He in a trap: a lower bound from the local energy, built term by term

Electrons 1 and 2 move around a fixed nucleus of charge 2. Their distances from it are a and b, and from each other u, and ∇ acts on the coordinates of both. A harmonic trap of frequency 3 pulls both towards the nucleus. E is the ground-state energy. In atomic units
  H = −∇²/2 + V, with V = −2/a − 2/b + 1/u + 9a²/2 + 9b²/2.
A large variational calculation gives E ≈ 1.37747 (computed). The task is to prove a lower bound without a basis set.

Use Hylleraas's coordinates s = a + b, t = a − b and u. Let p = ab, and let c = (a² + b² − u²)/(2ab) be the cosine of the angle at the nucleus. So V = 1/u − 2s/p + 9s²/4 + 9t²/4, and the configurations are |t| ≤ u ≤ s. The lowest state is unique and has no nodes, so it is a function of s, t and u that is even in t. With Δ = ∇²,
  |∇s|² = 2, |∇t|² = 2, |∇u|² = 2, ∇s·∇t = 0, ∇s·∇u = s(1 − c)/u, ∇t·∇u = t(1 + c)/u, Δs = 2s/p, Δt = −2t/p, Δu = 4/u.

The local energy of φ = exp(−S) is
  W = Hφ/φ = V + ΔS/2 − |∇S|²/2.
For any state ψ of this form, integration by parts gives ⟨ψ|H − W|ψ⟩ = ∫|∇ψ − ψ∇φ/φ|²/2 ≥ 0, so E ≥ inf W (Barta's inequality). Here S must be finite inside the region. It may have cusps, but no kink across a surface, which would add a delta function to W. W is concave in the coefficients of S, so optimizing them is a convex problem with one constraint for each configuration, and only a few constraints are active. Adding a multiple of f to S changes W at the rate Δf/2 − ∇S·∇f. It can raise the best bound by at most its coefficient times the sum of these rates, weighted by the active constraints' Lagrange multipliers. Limits are for ε → 0⁺. Where W diverges, the constraint is that its leading coefficient is not negative, and the rates are those of that coefficient. The rates use the printed coefficients. Multipliers and optimized values are only computed. The multipliers add up to 1, apart from those where W diverges, and negligible ones are left out. “Proved” means that W ≥ the bound, with its denominators cleared, was verified rigorously for all configurations by Bernstein subdivision. Proved bounds are rounded down, and the gaps and their percentages come from the bounds and E as printed.

Start with S = αs + βu + γ(a² + b²), for which
  W = (2β + 1)/u + 6γ − β² + (α − 2)s/p + 9s²/4 + 9t²/4 − (α + γa + γb)² − (γa − γb)² − βs(1 − c)(α + γa + γb)/u − βt(1 + c)(γa − γb)/u.
With γ = 0.8, β = −0.23 and α = 2, E ≥ 0.78 is proved, which leaves a gap of 0.60 to the computed E.
At the optimum, the active constraints are:
  (1) s = 1.102, t = 0, u = 0.666 (74° apart as seen from the nucleus): multiplier 1
  (2) s = 1 + ε, t = 1, u = 1 (electron 2 at the nucleus, in line on the same side of the nucleus): εW → 2α − 4, multiplier 0.91
Constraint (1) lies on t = 0, where
  W = −β²(s² − u²)/s² + 4(α − 2)/s + (2β + 1)/u + 6γ + 9s²/4 − (α + βu/s + γs)².

Each new term comes from a scan of simple ones, with constants sized from the variational wave function. Every candidate in turn is added, with all the coefficients roughly optimized, and one is picked by how much of the gap it closes, with a penalty for a long Δf. The other candidates shown are sampled afterwards, favouring those that gain, but leaving out any that beat it or nearly tie. Pairs of the candidates shown are tried too, though some may be skipped. A pair is kept only if it looks clearly better than those tried that include the term picked and have no tiny coefficient. The search also tries dropping a term that it added earlier, or changing any constant in it. These tries are reported only when they are adopted.

Round 1. About 100 candidates are tried for a term δf, including these:
  f = ln(1 + a²) + ln(1 + b²), Δf = 6/(1 + a²) − 4a²/(1 + a²)² + 6/(1 + b²) − 4b²/(1 + b²)².
  f = u²/(s + u), Δf = 4(3s³ − st² − 2su² − 2t²u)/((s + u)²(s² − t²)).
  f = t²/(2 + u²), Δf = 4/(2 + u²) − 4t²/(p(2 + u²)) − 4t²(5 + 2c)/(2 + u²)² + 16t²u²/(2 + u²)³.
  f = s², Δf = 4 + 4s²/p.
  f = ln(2 + u²), Δf = 12/(2 + u²) − 8u²/(2 + u²)².
  f = ln(1 + s² + t²), Δf = 8(3 + 2s² + 2t²)/(1 + s² + t²)².
  f = u²/(3 + s)³, Δf = 12/(3 + s)³ − 12s(1 − c)/(3 + s)⁴ − 6su²/(p(3 + s)⁴) + 24u²/(3 + s)⁵.
With all the coefficients optimized again:
  f | rates at (1), (2) | weighted sum | best δ | bound
  ln(1 + a²) + ln(1 + b²) | −0.75, 0 | −0.75 | −0.43 | 0.97
  u²/(s + u) | 0.53, −0.5 | 0.075 | 0.33 | 0.81
  t²/(2 + u²) | 0.82, −1.3 | −0.36 | no gain (meaning under about 1% of what is left to gain)
  s² | −2.1, 4 | 1.5 | no gain
  ln(2 + u²) | 0.51, 0 | 0.51 | 0.27 | 0.88
  ln(1 + s² + t²) | −1.0, 0 | −1 | −0.28 | 1.05
  u²/(3 + s)³ | 0.0248, −0.0234 | 0.0035 | no gain
Keep ln(1 + s² + t²), so that S = αs + βu + γ(a² + b²) + δ ln(1 + s² + t²).
With δ = −0.28, γ = 1.03, β = −0.22 and α = 2.004, E ≥ 1.04 is proved, which leaves a gap of 0.34.
At the optimum, the active constraints are:
  (1) s = 1.34, t = 0, u = 0.74 (67° apart as seen from the nucleus): multiplier 0.6
  (2) s = 0.65, t = 0, u = 0.59 (130° apart as seen from the nucleus): multiplier 0.32
  (3) s = 0.52, t = 0.41, u = 0.41 (in line on the same side of the nucleus): multiplier 0.08

Round 2. About 100 candidates are tried for a term ηf, including these:
  f = u², Δf = 12.
  f = t²/(0.3 + s)², Δf = 4/(0.3 + s)² − 4t²/(p(0.3 + s)²) − 4st²/(p(0.3 + s)³) + 12t²/(0.3 + s)⁴.
  f = t²/(s + u), Δf = 4/(s + u) − 4t²/(p(s + u)) − 4t²(2 + c)/(u(s + u)²) − 2st²/(p(s + u)²) + 4st²(1 − c)/(u(s + u)³) + 8t²/(s + u)³.
  f = t²/(3 + s)², Δf = 4/(3 + s)² − 4t²/(p(3 + s)²) − 4st²/(p(3 + s)³) + 12t²/(3 + s)⁴.
  f = t⁴/s², Δf = 24t²/s² + 12t⁴/s⁴ − 12t⁴/(s²p).
With all the coefficients optimized again:
  f | rates at (1), (2), (3) | weighted sum | best η | bound
  u² | 1.6, 1.3, 5.9 | 1.8 | 0.044 | 1.11
  t²/(0.3 + s)² | 0.74, 2.2, −24 | −0.77 | no gain
  t²/(s + u) | 0.96, 1.6, −17 | −0.27 | −0.053 | 1.06
  t²/(3 + s)² | 0.106, 0.150, −1.02 | 0.03 | no gain
  t⁴/s² | 0, 0, −13 | −1.0 | −0.017 | 1.05
Keep u², so that S = αs + βu + γ(a² + b²) + δ ln(1 + s² + t²) + ηu².
With η = 0.043, δ = −0.3, γ = 1.03, β = −0.28 and α = 2.027, E ≥ 1.1 is proved, which leaves a gap of 0.28.
At the optimum, the active constraints are:
  (1) s = 1.33, t = 0, u = 0.85 (79° apart as seen from the nucleus): multiplier 0.45
  (2) s = 0.6, t = 0.38, u = 0.38 (in line on the same side of the nucleus): multiplier 0.24
  (3) s = 0.67, t = 0, u = 0.59 (123° apart as seen from the nucleus): multiplier 0.19
  (4) s = 1.55, t = 0, u = 1.55 (in line on opposite sides of the nucleus): multiplier 0.12
Constraint (4) lies on s = u, t = 0, where
  W = (4α + 2β − 7)/u + 6γ + 6η + 9u²/4 + 12δ/(1 + u²) − 4δu²/(1 + u²)² − (α + β + γu + 2ηu + 2δu/(1 + u²))².

Round 3. About 100 candidates are tried for a term ζf, including these:
  f = su²/(1 + s² + t²).
  f = u³/(0.3 + s)³, Δf = 24u/(0.3 + s)³ − 18su(1 − c)/(0.3 + s)⁴ − 6su³/(p(0.3 + s)⁴) + 24u³/(0.3 + s)⁵.
  f = u²/(s + u).
  f = ln(1 + a²) + ln(1 + b²).
  f = st²/(1 + s² + t²), Δf = 4s/(1 + s² + t²) − 2st²/(p(1 + s² + t²)) − 32st²/(1 + s² + t²)² − 4s³t²/(p(1 + s² + t²)²) + 4st⁴/(p(1 + s² + t²)²) + 16s³t²/(1 + s² + t²)³ + 16st⁴/(1 + s² + t²)³.
  f = u³/s, Δf = 6u(3 + c)/s + 4u³/s³ − 2u³/(sp).
  f = st²/(0.5 + s² + t²), Δf = 4s/(0.5 + s² + t²) − 2st²/(p(0.5 + s² + t²)) − 32st²/(0.5 + s² + t²)² − 4s³t²/(p(0.5 + s² + t²)²) + 4st⁴/(p(0.5 + s² + t²)²) + 16s³t²/(0.5 + s² + t²)³ + 16st⁴/(0.5 + s² + t²)³.
With all the coefficients optimized again:
  f | rates at (1), (2), (3), (4) | weighted sum | best ζ | bound
  su²/(1 + s² + t²) | −0.39, 2.4, 0.75, −6.7 | −0.26 | −0.038 | 1.121
  u³/(0.3 + s)³ | 0.81, 5.8, −1.0, −2.3 | 1.3 | 0.014 | 1.123
  u²/(s + u) | −0.11, 3.4, −0.55, −2.9 | 0.31 | 0.097 | 1.138
  ln(1 + a²) + ln(1 + b²) | −2.2, 2.6, 2.3, −3.4 | −0.34 | −0.22 | 1.159
  st²/(1 + s² + t²) | 0.96, −1.3, 0.92, 0.91 | 0.40 | 0.096 | 1.135
  u³/s | 1.8, 7.2, 1.2, −16 | 0.85 | no gain
  st²/(0.5 + s² + t²) | 1.2, −2.3, 1.4, 1.1 | 0.39 | 0.070 | 1.127
Keep ln(1 + a²) + ln(1 + b²), so that S = αs + βu + γ(a² + b²) + δ ln(1 + s² + t²) + ηu² + ζ(ln(1 + a²) + ln(1 + b²)).
With ζ = −0.2, η = 0.034, δ = −0.2, γ = 1.12, β = −0.245 and α = 2.007, E ≥ 1.15 is proved, which leaves a gap of 0.23.
At the optimum, the active constraints are:
  (1) s = 0.769, t = 0, u = 0.714 (136° apart as seen from the nucleus): multiplier 0.37
  (2) s = 0.79, t = 0.5, u = 0.5 (in line on the same side of the nucleus): multiplier 0.29
  (3) s = 1.56, t = 0, u = 1 (80° apart as seen from the nucleus): multiplier 0.13
  (4) s = 1.15, t = 0.6, u = 0.6 (in line on the same side of the nucleus): multiplier 0.12
  (5) s = 1.9, t = 0, u = 1.9 (in line on opposite sides of the nucleus): multiplier 0.09

Round 4. About 100 candidates are tried for a term κf, including these:
  f = t²/s, Δf = 4/s + 4t²/s³ − 6t²/(sp).
  f = t²u/(0.3 + s)², Δf = 4t²(2 + c)/(u(0.3 + s)²) + 4u/(0.3 + s)² − 4t²u/(p(0.3 + s)²) + 4st²(c − 1)/(u(0.3 + s)³) − 4st²u/(p(0.3 + s)³) + 12t²u/(0.3 + s)⁴.
  f = u/(3 + s), Δf = 4/(u(3 + s)) − 2s(1 − c)/(u(3 + s)²) − 2su/(p(3 + s)²) + 4u/(3 + s)³.
  f = t²/u, Δf = −4t²(1 + c)/u³ + 4/u − 4t²/(up).
  f = ln(0.3 + u), Δf = 4/(u(0.3 + u)) − 2/(0.3 + u)².
  f = ln(3 + s²), Δf = 4/(3 + s²) + 4s²/(p(3 + s²)) − 8s²/(3 + s²)².
With all the coefficients optimized again:
  f | rates at (1), (2), (3), (4), (5) | weighted sum | best κ | bound
  t²/s | 2.6, −5.0, 1.3, −0.76, 1.1 | −0.31 | −0.049 | 1.166
  t²u/(0.3 + s)² | 1.2, 0.80, 0.58, 1.5, 0.79 | 1.0 | 0.0034 | 1.161
  u/(3 + s) | −0.533, 0.866, −0.283, 0.701, −0.916 | 0.019 | no gain
  t²/u | 2.8, −15, 2, −9.0, 1.1 | −4.0 | −0.027 | 1.216
  ln(0.3 + u) | −2.5, 3.0, −2.1, 1.7, −3.1 | −0.40 | −0.13 | 1.188
  ln(3 + s²) | 0.581, 1.77, −2.24, −0.442, −3.02 | 0.11 | 0.026 | 1.161
Keep t²/u, so that S = αs + βu + γ(a² + b²) + δ ln(1 + s² + t²) + ηu² + ζ(ln(1 + a²) + ln(1 + b²)) + κt²/u.
With κ = −0.03, ζ = −0.4, η = 0.04, δ = −0.05, γ = 1.2, β = −0.28 and α = 1.94, E ≥ 1.21 is proved, which leaves a gap of 0.17.
At the optimum, the active constraints are:
  (1) s = 0.914, t = 0, u = 0.594 (81° apart as seen from the nucleus): multiplier 0.86
  (2) s = 1.16, t = 0.65, u = 0.65 (in line on the same side of the nucleus): multiplier 0.08
  (3) s = 2.7, t = 0, u = 2.7 (in line on opposite sides of the nucleus): multiplier 0.06
  (4) s = 1 + ε, t = 1, u = 1 (electron 2 at the nucleus, in line on the same side of the nucleus): εW → 2α − 4κ − 4, multiplier 0.55

Round 5. The term ln(1 + s² + t²) now adds little, as the others alone can reach 1.215.
Drop it, so that S = αs + βu + γ(a² + b²) + ηu² + ζ(ln(1 + a²) + ln(1 + b²)) + κt²/u.
With κ = −0.03, ζ = −0.45, η = 0.05, γ = 1.187, β = −0.282 and α = 1.94, E ≥ 1.211 is proved, which leaves a gap of 0.17.
At the optimum, the active constraints are:
  (1) s = 0.93, t = 0.02, u = 0.6 (80° apart as seen from the nucleus): multiplier 0.88
  (2) s = 1.06, t = 0.64, u = 0.64 (in line on the same side of the nucleus): multiplier 0.07
  (3) s = 2.8, t = 0, u = 2.8 (in line on opposite sides of the nucleus): multiplier 0.05
  (4) s = 1 + ε, t = 1, u = 1 (electron 2 at the nucleus, in line on the same side of the nucleus): εW → 2α − 4κ − 4, multiplier 0.54

Round 6. About 100 candidates are tried for a term δf, including these:
  f = s².
  f = t⁴/s².
  f = ln(2 + u²).
  f = ln(0.2 + u²), Δf = 12/(0.2 + u²) − 8u²/(0.2 + u²)².
With all the coefficients optimized again:
  f | rates at (1), (2), (3), (4) | weighted sum | best δ | bound
  s² | 0.49, 2.4, −44, 4 | 0.56 | no gain
  t⁴/s² | 0.0055, 1.1, 0, −12 | −6.4 | no gain
  ln(2 + u²) | 0.74, 1.8, −5.2, 0 | 0.52 | 0.15 | 1.272
  ln(0.2 + u²) | −0.39, 3.8, −6.5, 0 | −0.40 | −0.062 | 1.230
Keep ln(2 + u²), so that S = αs + βu + γ(a² + b²) + ηu² + ζ(ln(1 + a²) + ln(1 + b²)) + κt²/u + δ ln(2 + u²).
With δ = 0.15, κ = −0.033, ζ = −0.5, η = 0.043, γ = 1.212, β = −0.367 and α = 1.95, E ≥ 1.269 is proved, which leaves a gap of 0.11.

In all, S = 1.95s − 0.367u + 1.212(a² + b²) + 0.043u² − 0.5(ln(1 + a²) + ln(1 + b²)) − 0.033t²/u + 0.15 ln(2 + u²)
gives E ≥ 1.269. The gap is 18% of the first one. Optimized, all the terms give 1.272, and leaving out one that was added earlier would give:
  without u²: 1.244
  without ln(1 + a²) + ln(1 + b²): 0.97
  without t²/u: 1.09